Lower bounds from smaller clusters, for charges (−1, −2, +3, +2, −2) of masses (10, 3, 1, 1, 1)

Five point charges move in continuous three-dimensional space, with H = Σ pᵢ²/2mᵢ + Σᵢ<ⱼ qᵢqⱼ/rᵢⱼ and ħ = 1. Particles 1 to 5 have charges −1, −2, +3, +2, −2 and masses 10, 3, 1, 1, 1. E is the bottom of the spectrum, at zero total momentum. Labels such as 13 name groups of particles. Bound E by splitting H.

Bounds are rounded outwards (lower ones down, upper ones up). Gaps, and percentages of them, come from the printed numbers.

If H is split into pieces, E is at least the sum of their ground energies. An attraction −g/r with kinetic energy νk²/2, where the momentum k is conjugate to the separation, has the ground energy −g²/(2ν). An isolated pair has ν = 1/mᵢ + 1/mⱼ:
attracting pairs | g | ν | energy alone
13 | 3 | 1.1 | −45/11
14 | 2 | 1.1 | −20/11
23 | 6 | 4/3 | −13.5
24 | 4 | 4/3 | −6
35 | 6 | 2 | −9
45 | 4 | 2 | −4

Drop the repulsions (12, 15, 25, 34) and divide each particle's kinetic energy equally among its attractions. Rounded down, the pairs get ν₁₃ = ν₁₄ = 0.3833; ν₂₃ = ν₂₄ = 0.5; ν₃₅ = ν₄₅ = 5/6, so E ≥ −½[9/0.3833 + 4/0.3833 + 36/0.5 + 16/0.5 + 36/(5/6) + 16/(5/6)] ≥ −100.158. Better, particle 1 gives 0.55 to 13 and 0.45 to 14; 2 gives 0.67 to 23 and 0.33 to 24; 3 gives 0.36 to 13, 0.6 to 23 and 0.04 to 35; 4 gives 0.23 to 14, 0.44 to 24 and 0.33 to 45; 5 gives 0.78 to 35 and 0.22 to 45. Then ν₁₃ = 0.415; ν₁₄ = 0.275; ν₂₃ = 0.8233; ν₂₄ = ν₄₅ = 0.55; ν₃₅ = 0.82, and E ≥ −½[9/0.415 + 4/0.275 + 36/0.8233 + 2 × 16/0.55 + 36/0.82] ≥ −91.022.

At zero total momentum p₁ can be eliminated, and any combination Σcₙpₙ with cⱼ − cᵢ = 1 (and c₁ = 0) is conjugate to the separation of i and j. A semidefinite program picks
k₁₃ = 0.485p₂ + p₃ + 0.348p₄ + 0.496p₅, ν₁₃ = 0.548
k₁₄ = 0.336p₂ + 0.264p₃ + p₄ + 0.367p₅, ν₁₄ = 0.419
k₂₃ = −0.411p₂ + 0.589p₃ − 0.108p₄ + 0.079p₅, ν₂₃ = 1.024
k₂₄ = −0.314p₂ − 0.107p₃ + 0.686p₄ + 0.045p₅, ν₂₄ = 0.826
k₃₅ = −0.039p₂ − 0.334p₃ + 0.09p₄ + 0.666p₅, ν₃₅ = 1.348
k₄₅ = −0.008p₂ + 0.08p₃ − 0.45p₄ + 0.55p₅, ν₄₅ = 0.995
To three decimals, Σνk² is 0.433p₂² + 1.099p₃² + 1.098p₄² + 1.098p₅² + 0.199p₂·p₃ + 0.199p₂·p₄ + 0.198p₂·p₅ + 0.198p₃·p₄ + 0.2p₃·p₅ + 0.199p₄·p₅, and twice the kinetic energy is 0.433p₂² + 1.1p₃² + 1.1p₄² + 1.1p₅² + 0.2p₂·p₃ + 0.2p₂·p₄ + 0.2p₂·p₅ + 0.2p₃·p₄ + 0.2p₃·p₅ + 0.2p₄·p₅. Unrounded, the latter minus the former is positive semidefinite. So E ≥ −½[9/0.548 + 4/0.419 + 36/1.024 + 16/0.826 + 36/1.348 + 16/0.995] ≥ −61.642.

A triple can also keep part of a repulsion. Each takes a positive part of the kinetic form, which fixes its three ν (rounded here, with their shares of the isolated values; the rest of each is spent in triples that lack that pair). Its energy is at least inf (hφ)/φ for its Hamiltonian h and any φ > 0 (Barta). Here log φ is a polynomial of 255 terms in compactified distances, and Bernstein expansions verify the infimum. With optimized shares:
134: potential −0.66/r₁₃ − 0.76/r₁₄ + 0.84/r₃₄, with ν₁₃ = 0.1581 (14%), ν₁₄ = 0.2096 (19%), ν₃₄ = 0.0160 (0.80%). Its pair 14 alone would have −1.378, and the triple is above −1.3888.
234: potential −2.34/r₂₃ − 2.88/r₂₄ + 2.94/r₃₄, with ν₂₃ = 0.4623 (35%), ν₂₄ = 0.6915 (52%), ν₃₄ = 0.2006 (10%). Its pair 24 alone would have −5.997, and the triple is above −6.0658.
123: potential −1.53/r₁₃ − 1.26/r₂₃ + 1.6/r₁₂, with ν₁₃ = 0.3867 (35%), ν₂₃ = 0.2810 (21%), ν₁₂ = 0.0174 (4.0%). Its pair 13 alone would have −3.027, and the triple is above −3.0434.
135: potential −0.81/r₁₃ − 0.96/r₃₅ + 1.04/r₁₅, with ν₁₃ = 0.2018 (18%), ν₃₅ = 0.2811 (14%), ν₁₅ = 0.0243 (2.2%). Its pair 35 alone would have −1.639, and the triple is above −1.6514.
235: potential −2.4/r₂₃ − 3.18/r₃₅ + 3.2/r₂₅, with ν₂₃ = 0.5205 (39%), ν₃₅ = 0.8792 (44%), ν₂₅ = 0.1169 (8.8%). Its pair 35 alone would have −5.751, and the triple is above −5.7922.
124: potential −0.48/r₁₄ − 0.48/r₂₄ + 0.4/r₁₂, with ν₁₄ = 0.1865 (17%), ν₂₄ = 0.1786 (13%), ν₁₂ = 0.0024 (0.55%). Its pair 24 alone would have −0.6450, and the triple is above −0.8514.
145: potential −0.76/r₁₄ − 0.96/r₄₅ + 0.96/r₁₅, with ν₁₄ = 0.2580 (23%), ν₄₅ = 0.3716 (19%), ν₁₅ = 0.0191 (1.7%). Its pair 45 alone would have −1.240, and the triple is above −1.2510.
245: potential −0.64/r₂₄ − 0.84/r₄₅ + 0.8/r₂₅, with ν₂₄ = 0.2135 (16%), ν₄₅ = 0.3255 (16%), ν₂₅ = 0.0203 (1.5%). Its pair 45 alone would have −1.084, and the triple is above −1.1085.
345: potential −1.86/r₃₅ − 2.2/r₄₅ + 2.22/r₃₄, with ν₃₅ = 0.6681 (33%), ν₄₅ = 0.8716 (44%), ν₃₄ = 0.0355 (1.8%). Its pair 45 alone would have −2.777, and the triple is above −2.8938.
So E ≥ −1.3888 − 6.0658 − 3.0434 − 1.6514 − 5.7922 − 0.8514 − 1.2510 − 1.1085 − 2.8938 ≥ −24.047.

From above, 300 correlated Gaussians give E ≤ −19.184, in ball arithmetic. Relative to that energy:
pieces | E ≥ | gap | seconds
pairs, equal shares | −100.158 | 422% | –
pairs, tuned shares | −91.022 | 374% | –
pairs, mixed momenta | −61.642 | 221% | 0.04
triples | −24.047 | 25% | 230
Thus −24.047 ≤ E ≤ −19.184, from the row for triples. Triples close 89% of the gap that pairs leave.

The rest is uncertified. The triples' own trial energies add up to −23.875, so up to about 3.5% of their gap comes from bounding them, and the rest from the splitting. With the repulsions dropped, the best triples would give about −59.5. In the Gaussian state the repulsion is 3.72 (12), 2.54 (15), 5.72 (25) and 7.74 (34), or 46% of the pairs' gap of 42.458. Each triple's mean in that state exceeds its bound. The last column is the loss, relative to |E|, of the best splitting without that triple and its copies.
triple | mean | excess, over all copies | loss without it
134 | −0.8977 | 0.4911 | 1.7%
234 | −5.4503 | 0.6155 | 22%
123 | −2.4990 | 0.5444 | 16%
135 | −1.0106 | 0.6408 | 4.2%
235 | −5.1945 | 0.5977 | 28%
124 | −0.3509 | 0.5005 | 0.54%
145 | −0.8507 | 0.4003 | 3.4%
245 | −0.6846 | 0.4239 | 2.4%
345 | −2.2463 | 0.6475 | 14%

The relaxations' optimal ⟨1/r⟩, beside the Gaussian state's:
pairs | coupling | pairs' optimum | triples' optimum | Gaussians
12 | +2 | dropped | 1.5 | 1.86
13 | −3 | 5.47 | 2.8 | 2.11
14 | −2 | 4.77 | 2.3 | 1.58
15 | +2 | dropped | 1.1 | 1.27
23 | −6 | 5.86 | 3.4 | 4.11
24 | −4 | 4.84 | 2.5 | 1.57
25 | +4 | dropped | 1.1 | 1.43
34 | +6 | dropped | 1.0 | 1.29
35 | −6 | 4.45 | 2.2 | 1.73
45 | −4 | 4.02 | 1.8 | 1.83